Is there a gap in a qubit chain with the moves 0101 ↔ 0110 ↔ 1001, 1010 ↔ 1100 and 1011 ↔ 1101?

Each site of an infinite chain has the states |0⟩, |1⟩, and H = Σhᵢ, where hᵢ acts on 4 consecutive sites as P₁ + P₂ + 3P₃ + P₄, with orthogonal projectors on
P₁: 2|0101⟩ + |0110⟩ + 2|1001⟩
P₂: 3|1010⟩ − 2|1100⟩
P₃: |1011⟩ − 2|1101⟩
P₄: the span of |0011⟩, |1000⟩, |1111⟩
Bound Δ, the infimum of the positive spectrum over all finite defects and domain walls between zero-energy states.

All bounds are rounded outwards (lower ones down, upper ones up). The percentage width comes from the printed bounds, as does the percentage after “at least”, which is rounded down.

The moves conserve the count N(1). Up to period 3, the repeating pattern on which no term acts is 0.

Upper bounds. H maps a finite defect in such patterns only to other shapes and positions of it, and any positive level among these is at least Δ. A search of hundreds of defects for low levels gave these examples:
- …000 1000011 000…, …000 10000101 000… and …000 10001001 000… form a closed class, which stays in place. On it 117H = [[400,−28,26], [−28,367,52], [26,52,286]]. Here the lowest level is at most 2.154, a root of 117x³ − 1053x² + 3094x − 2948.
- …000 11 000…, …000 101 000… and …000 1001 000… form a closed class, which stays in place. On it 117H = [[283,−28,26], [−28,250,52], [26,52,169]]. Here the lowest level is at most 1.154, a root of 117x³ − 702x² + 1339x − 790.
- …000 1 000… cannot move. On it H = 1.

On 5 sites, h₁+h₂ splits the strings on which it acts into connected classes. Those with the lowest nonzero levels are:
00101 00110 01001: [[4,2,4], [2,10,2], [4,2,4]]/9, eigenvalues 0, 2/3, 4/3
01010 01100 10010: [[133,−28,52], [−28,49,26], [52,26,52]]/117, characteristic polynomial x(117x² − 234x + 101), eigenvalues 0, (39 − 4√13)/39, (39 + 4√13)/39
01011 01101 10011: [[47,−44,20], [−44,113,10], [20,10,65]]/45, eigenvalues 1/3, 5/3, 3
10100 11000: [[9,−6], [−6,17]]/13, characteristic polynomial 13x² − 26x + 9, eigenvalues (13 − 2√13)/13, (13 + 2√13)/13
10101 10110 11001 11010 11100: [[665,130,−10,0,0], [130,416,130,−702,0], [−10,130,440,0,0], [0,−702,0,1809,−270], [0,0,0,−270,180]]/585, characteristic polynomial x(7605x⁴ − 45630x³ + 77857x² − 48724x + 9324), eigenvalues 0, 0.347, 0.820, 1.18, 3.65

On 7 sites, h₁+h₂+h₃+h₄ has these lowest classes:
0000101 0000110 0001001: [[4,2,4], [2,10,2], [4,2,4]]/9, eigenvalues 0, 2/3, 4/3
0001010 0001100 0010010: [[133,−28,52], [−28,166,26], [52,26,52]]/117, characteristic polynomial 117x³ − 351x² + 286x − 36, eigenvalues 0.153, 1.29, 1.56
0001011 0001101 0010011: [[47,−44,20], [−44,158,10], [20,10,65]]/45, characteristic polynomial 45x³ − 270x² + 407x − 134, eigenvalues 0.458, 1.69, 3.85
0010100 0011000 0100100: [[133,−28,52], [−28,283,26], [52,26,52]]/117, characteristic polynomial 39x³ − 156x² + 157x − 24, eigenvalues 0.185, 1.34, 2.47
the 12 strings connected to 0010101: eigenvalues 0.307, 0.449, 0.726, 1.26, …
0010111 0011011 0011101 0100111: [[47,−44,0,20], [−44,185,−54,10], [0,−54,153,0], [20,10,0,65]]/45, characteristic polynomial 225x⁴ − 2250x³ + 7096x² − 8102x + 2455, eigenvalues 0.467, 1.69, 2.68, 5.16
the 9 strings connected to 0101010: eigenvalues 0.493, 0.593, 0.948, 1.25, …
the 14 strings connected to 0101011: eigenvalues 0.334, 0.721, 0.752, 1.17, …
the 14 strings connected to 1010101: eigenvalues 0.244, 0.554, 0.753, 1.23, …

A short certificate, checked exactly, is M = 0.45{h₁,h₂} + 0.25{h₂,h₃} + 0.15{h₃,h₄} + 0.15{h₄,h₅} + 0.46{h₁,h₃} + 0.35{h₂,h₄} + 0.19{h₃,h₅} + 0.65{h₁,h₄} + 0.35{h₂,h₅} + {h₁,h₅} + ΣᵢΣ_P aᵢ(P) g(P) Pᵢ ≥ 0, where h = Σg(P) P:
projector | g | a₁, a₂, a₃, a₄, a₅ | g − Σa
P₁ | 1 | −0.1, 0.1, 0.1, 0.4, 0.13 | 0.37
P₂ | 1 | 0.03, 0.1, 0.2, 0.2, 0.1 | 0.37
P₃ | 3 | 0.3, 0.4, 0.9, 0.75, 0.28 | 0.37
P₄ | 1 | 0.01, 0.3, 0.24, 0.05, 0.03 | 0.37
The anticommutators have total weight 1 at each distance up to 4, as in H², and farther terms commute and have products ≥ 0. So the translates of M add up to at most H² − 0.37H, and Δ ≥ 0.37.

Lower bounds. Let εₘ be the least nonzero level of m consecutive terms with open ends. Terms more than 3 apart commute, so their products are ≥ 0, and ‖h‖ ≤ 3. Squaring the block and adding its translates, as Knabe did, then gives Δ ≥ (mεₘ − 3² × 3)/(m − 3), which no length below makes positive. More flexibly, a semidefinite program makes Σᵢⱼhᵢhⱼ/(m − |i − j|) − γΣhᵢ/m + Y⊗1 − 1⊗Y ≥ 0 on the block, where Y acts on the excited states of m − 1 terms, within each class of strings that they connect. Over all translates Y cancels and only distant products are missing, so H² ≥ γH and Δ ≥ γ.
m | largest matrix | εₘ ≥ | in the class of | unknowns in Y | γ | seconds
4 | 14 | 0.1532 | 0001010 | 164 | 0.342 | 0.3
5 | 28 | 0.1532 | 00001010 | 549 | 0.729 | 0.6
6 | 48 | 0.1532 | 000001010 | 1864 | 0.880 | 3
7 | 90 | 0.1532 | 0000001010 | 6486 | 0.999999 | 30
8 | 165 | 0.1532 | 00000001010 | – | not run | 0.2

What mattered at m = 6. Each version of that inequality is limited by a worst block state (uncertified), whose products at distance 0, 1, … add up to about the best γ, in units of its energy. With Y = 0 it has ≈0, ≈0, ≈0, 39, 21, 40% of its energy on successive terms, whereas Y forces equal shares.
version | % of its energy in the leading parts of h | products by distance | γ
Y = 0 | P₂: 40, P₄: 39, P₁: 21 | 1.000, −0.490, −0.654, ≈0, ≈0, ≈0 | none
no products beyond distance 3 | P₄: 45, P₁: 39, P₂: 16, the rest: <1 | 1.000, −0.343, 0.019, −0.161 | 0.516
full | P₁: 53, P₄: 37, P₂: 10 | 1.000, −0.325, 0.008, −0.099, 0.202, 0.094 | 0.880

So 0.999999 ≤ Δ ≤ 1, a width of under 0.001% of the upper bound. The level ε₈ ≤ 0.1533, with ≈0, ≈0, ≈0, ≈0, ≈0, 36, 26, 38% of its energy on successive terms, lies at least 84% below Δ: the ends put it inside the bulk gap.